Checking a proposed bound for the Majorana–Hubbard model on a graph of six sites and nine bonds

The γᵢ are Hermitian, with γᵢγⱼ + γⱼγᵢ = 2δᵢⱼ, and act on 8 states, of both fermion parities. A string is a Hermitian product such as iγ₁γ₂, and squares to 1. A bound on the lowest eigenvalue E₀ is claimed by adding the numbered lines. Is the proof sound, and is the claim true?
  (a) H = iγ₁γ₂ + iγ₂γ₃ + iγ₂γ₄ + iγ₂γ₅ + iγ₂γ₆ − 2iγ₃γ₆ + iγ₄γ₅ − 2iγ₄γ₆ − 2iγ₅γ₆ − γ₂γ₃γ₄γ₆ − γ₂γ₃γ₅γ₆
    (1) iγ₂γ₃ − 2iγ₄γ₆ − γ₂γ₃γ₄γ₆ ≥ −2, as the strings commute, and their product keeps the three terms from all being negative
    (2) iγ₂γ₅ − 2iγ₃γ₆ − γ₂γ₃γ₅γ₆ ≥ −2, as one term is frustrated
    (3) iγ₁γ₂ + iγ₂γ₄ + iγ₂γ₆ ≥ −√3, as these anticommute
    (4) iγ₄γ₅ − 2iγ₅γ₆ ≥ −√5, as these anticommute
    Claim: E₀ ≥ −4 − √3 − √5
  (b) H = 2iγ₁γ₂ + 2iγ₂γ₃ + iγ₂γ₄ + iγ₂γ₅ − iγ₂γ₆ − iγ₃γ₆ + iγ₄γ₅ + iγ₄γ₆ + iγ₅γ₆ + 3γ₁γ₂γ₃γ₆ + γ₁γ₂γ₄γ₆ + γ₁γ₂γ₅γ₆ − 2γ₂γ₄γ₅γ₆
    (1) iγ₂γ₄ + iγ₅γ₆ − 2γ₂γ₄γ₅γ₆ ≥ −2, as one term is frustrated
    (2) 2iγ₁γ₂ − iγ₃γ₆ + 3γ₁γ₂γ₃γ₆ ≥ −4, as one term is frustrated
    (3) 2iγ₂γ₃ + iγ₂γ₅ − iγ₂γ₆ + γ₁γ₂γ₄γ₆ ≥ −√7, as these anticommute
    (4) iγ₄γ₅ + iγ₄γ₆ + γ₁γ₂γ₅γ₆ ≥ −√3, as these anticommute
    Claim: E₀ ≥ −6 − √3 − √7

Proved bounds are rounded outwards (lower ones down, upper ones up). Percentages come from the rounded numbers as printed.

(a) Line by line:
(1) (iγ₂γ₃)(−iγ₄γ₆) = γ₂γ₃γ₄γ₆, so when the first two terms are negative the third is negative too. The least value is −4, not −2.
(2) (iγ₂γ₅)(−iγ₃γ₆) = −γ₂γ₃γ₅γ₆, so when the first two terms are negative the third is positive. The cheapest term to give up leaves −2.
(3) (iγ₁γ₂ + iγ₂γ₄ + iγ₂γ₆)² = 3, so the minimum is −√3.
(4) (iγ₄γ₅ − 2iγ₅γ₆)² = 5, so the minimum is −√5.
The left sides add up to H. With line (1) corrected, the argument proves only E₀ ≥ −4 − 2 − √3 − √5 = −6 − √3 − √5 ≥ −9.9682, against the claimed −4 − √3 − √5 ≈ −7.9681.

For an upper bound, start from the state with iγ₁γ₂ = iγ₄γ₅ = −1, iγ₃γ₆ = 1. With c = cos θ and s = sin θ, U = exp(iθG/2) has U†PU = cP + i·sPG if P anticommutes with G. Apply U in turn for
  G = iγ₄γ₆, c₁ = 4/5, s₁ = 3/5
  G = iγ₅γ₆, c₂ = 4/5, s₂ = −3/5
  G = iγ₁γ₃, c₃ = 21/29, s₃ = −20/29
Only products of the fixed strings have nonzero means in the starting state, so ⟨iγ₁γ₂⟩ = −c₃ = −21/29, ⟨iγ₂γ₃⟩ = s₃ = −20/29, ⟨iγ₂γ₄⟩ = ⟨iγ₂γ₅⟩ = ⟨iγ₂γ₆⟩ = 0, ⟨iγ₃γ₆⟩ = c₁c₂c₃ = 336/725, ⟨iγ₄γ₅⟩ = −c₁c₂ = −16/25, ⟨iγ₄γ₆⟩ = −c₁s₂ = 12/25, ⟨iγ₅γ₆⟩ = s₁ = 3/5, ⟨γ₂γ₃γ₄γ₆⟩ = c₁s₂s₃ = 48/145, ⟨γ₂γ₃γ₅γ₆⟩ = −s₁s₃ = 12/29. This gives ⟨H⟩ = −21/29 − 20/29 − 2·(336/725) − 16/25 − 2·(12/25) − 2·(3/5) − 48/145 − 12/29 = −4267/725 ≤ −5.8855. That does not contradict the claim.

On any set of mutually anticommuting strings P, Σ⟨P⟩² ≤ 1, because the operator Σ⟨P⟩P has the mean Σ⟨P⟩² and squares to that same number. These inequalities can be added with weights. The weighted sets
  3 × {iγ₁γ₂, iγ₂γ₃, iγ₂γ₄, iγ₂γ₅, iγ₂γ₆}
  2 × {iγ₂γ₅, iγ₄γ₅, iγ₅γ₆, γ₂γ₃γ₄γ₆}
  6 × {iγ₂γ₆, iγ₃γ₆, iγ₄γ₆, iγ₅γ₆}
  1 × {iγ₁γ₂, γ₂γ₃γ₄γ₆, γ₂γ₃γ₅γ₆}
  2 × {iγ₂γ₄, iγ₄γ₅, iγ₄γ₆, γ₂γ₃γ₅γ₆}
add up to 4⟨iγ₁γ₂⟩² + 3⟨iγ₂γ₃⟩² + 5⟨iγ₂γ₄⟩² + 5⟨iγ₂γ₅⟩² + 9⟨iγ₂γ₆⟩² + 6⟨iγ₃γ₆⟩² + 4⟨iγ₄γ₅⟩² + 8⟨iγ₄γ₆⟩² + 8⟨iγ₅γ₆⟩² + 3⟨γ₂γ₃γ₄γ₆⟩² + 3⟨γ₂γ₃γ₅γ₆⟩² ≤ 14. By Cauchy–Schwarz, with each squared coupling divided by its coefficient in that sum,
  ⟨H⟩² ≤ 14·(1/4 + 1/3 + 1/5 + 1/5 + 1/9 + 4/6 + 1/4 + 4/8 + 4/8 + 1/3 + 1/3) = 2317/45,
so E₀ ≥ −7.1756. The claim is true, though its proof was not sound.

Hence −7.1756 ≤ E₀ ≤ −5.8855, a gap of 22% of the trial energy's depth below the spectrum's mean (at 0). Numerically (uncertified) E₀ ≈ −6.0735, so the lower bound has 85% of the slack.

(b) Line by line:
(1) (iγ₂γ₄)(iγ₅γ₆) = −γ₂γ₄γ₅γ₆, so when the first two terms are negative the third is positive. The cheapest term to give up leaves −2.
(2) (iγ₁γ₂)(−iγ₃γ₆) = γ₁γ₂γ₃γ₆, so when the first two terms are negative the third is positive. The cheapest term to give up leaves −4.
(3) iγ₂γ₆ and γ₁γ₂γ₄γ₆ commute, and leave the cross term 2(−iγ₂γ₆)(γ₁γ₂γ₄γ₆) = −2iγ₁γ₄. The square is 7 − 2iγ₁γ₄, so the minimum is −3, not −√7.
(4) (iγ₄γ₅ + iγ₄γ₆ + γ₁γ₂γ₅γ₆)² = 3, so the minimum is −√3.
The left sides add up to H. With line (3) corrected, the argument proves only E₀ ≥ −2 − 4 − 3 − √3 = −9 − √3 ≥ −10.7321, against the claimed −6 − √3 − √7 ≈ −10.3778.

For an upper bound, start from the state with iγ₁γ₃ = iγ₄γ₅ = −1, iγ₂γ₆ = 1. Apply U in turn for
  G = γ₃γ₄γ₅γ₆, c₁ = 4/5, s₁ = 3/5
  G = iγ₂γ₄, c₂ = 12/13, s₂ = −5/13
  G = iγ₁γ₅, c₃ = 12/13, s₃ = 5/13
  G = γ₂γ₃γ₄γ₅, c₄ = 24/25, s₄ = −7/25
Then ⟨iγ₁γ₂⟩ = s₂s₃c₄ + c₁c₂s₄ = −7368/21125, ⟨iγ₂γ₃⟩ = −s₁c₂ = −36/65, ⟨iγ₂γ₄⟩ = 0, ⟨iγ₂γ₅⟩ = s₂c₃ = −60/169, ⟨iγ₂γ₆⟩ = c₁c₂c₄ − s₂s₃s₄ = 14101/21125, ⟨iγ₃γ₆⟩ = c₁c₃s₄ = −336/1625, ⟨iγ₄γ₅⟩ = ⟨γ₁γ₂γ₃γ₆⟩ = −c₂c₃ = −144/169, ⟨iγ₄γ₆⟩ = c₁s₂c₄ + c₂s₃s₄ = −1668/4225, ⟨iγ₅γ₆⟩ = −s₁s₃c₄ = −72/325, ⟨γ₁γ₂γ₄γ₆⟩ = −c₁s₃ = −4/13, ⟨γ₁γ₂γ₅γ₆⟩ = s₁s₂ = −3/13, ⟨γ₂γ₄γ₅γ₆⟩ = c₁c₃c₄ = 1152/1625. This gives ⟨H⟩ = 2·(−7368/21125) + 2·(−36/65) − 60/169 − 14101/21125 + 336/1625 − 144/169 − 1668/4225 − 72/325 + 3·(−144/169) − 4/13 − 3/13 − 2·(1152/1625) ≤ −8.6019. That does not contradict the claim.

The weighted sets
  5 × {iγ₁γ₂, iγ₂γ₃, iγ₂γ₄, iγ₂γ₅, iγ₂γ₆}
  1 × {iγ₂γ₅, iγ₄γ₅, iγ₅γ₆, γ₁γ₂γ₄γ₆}
  4 × {iγ₂γ₅, iγ₅γ₆, γ₁γ₂γ₃γ₆, γ₁γ₂γ₄γ₆}
  2 × {iγ₄γ₅, iγ₄γ₆, iγ₅γ₆}
  5 × {iγ₂γ₄, iγ₄γ₆, γ₁γ₂γ₃γ₆, γ₁γ₂γ₅γ₆}
  3 × {iγ₁γ₂, iγ₂γ₃, γ₂γ₄γ₅γ₆}
  5 × {iγ₂γ₃, iγ₃γ₆, γ₁γ₂γ₄γ₆, γ₁γ₂γ₅γ₆, γ₂γ₄γ₅γ₆}
add up to 8⟨iγ₁γ₂⟩² + 13⟨iγ₂γ₃⟩² + 10⟨iγ₂γ₄⟩² + 10⟨iγ₂γ₅⟩² + 5⟨iγ₂γ₆⟩² + 5⟨iγ₃γ₆⟩² + 3⟨iγ₄γ₅⟩² + 7⟨iγ₄γ₆⟩² + 7⟨iγ₅γ₆⟩² + 9⟨γ₁γ₂γ₃γ₆⟩² + 10⟨γ₁γ₂γ₄γ₆⟩² + 10⟨γ₁γ₂γ₅γ₆⟩² + 8⟨γ₂γ₄γ₅γ₆⟩² ≤ 25. By Cauchy–Schwarz,
  ⟨H⟩² ≤ 25·(4/8 + 4/13 + 1/10 + 1/10 + 1/5 + 1/5 + 1/3 + 1/7 + 1/7 + 9/9 + 1/10 + 1/10 + 4/8) = 25435/273,
so E₀ ≥ −9.6524. The claim is true, though its proof was not sound.

Hence −9.6524 ≤ E₀ ≤ −8.6019, a gap of 12% of the trial energy's depth below the spectrum's mean (at 0). Numerically E₀ ≈ −8.6267, so the lower bound has 98% of the slack.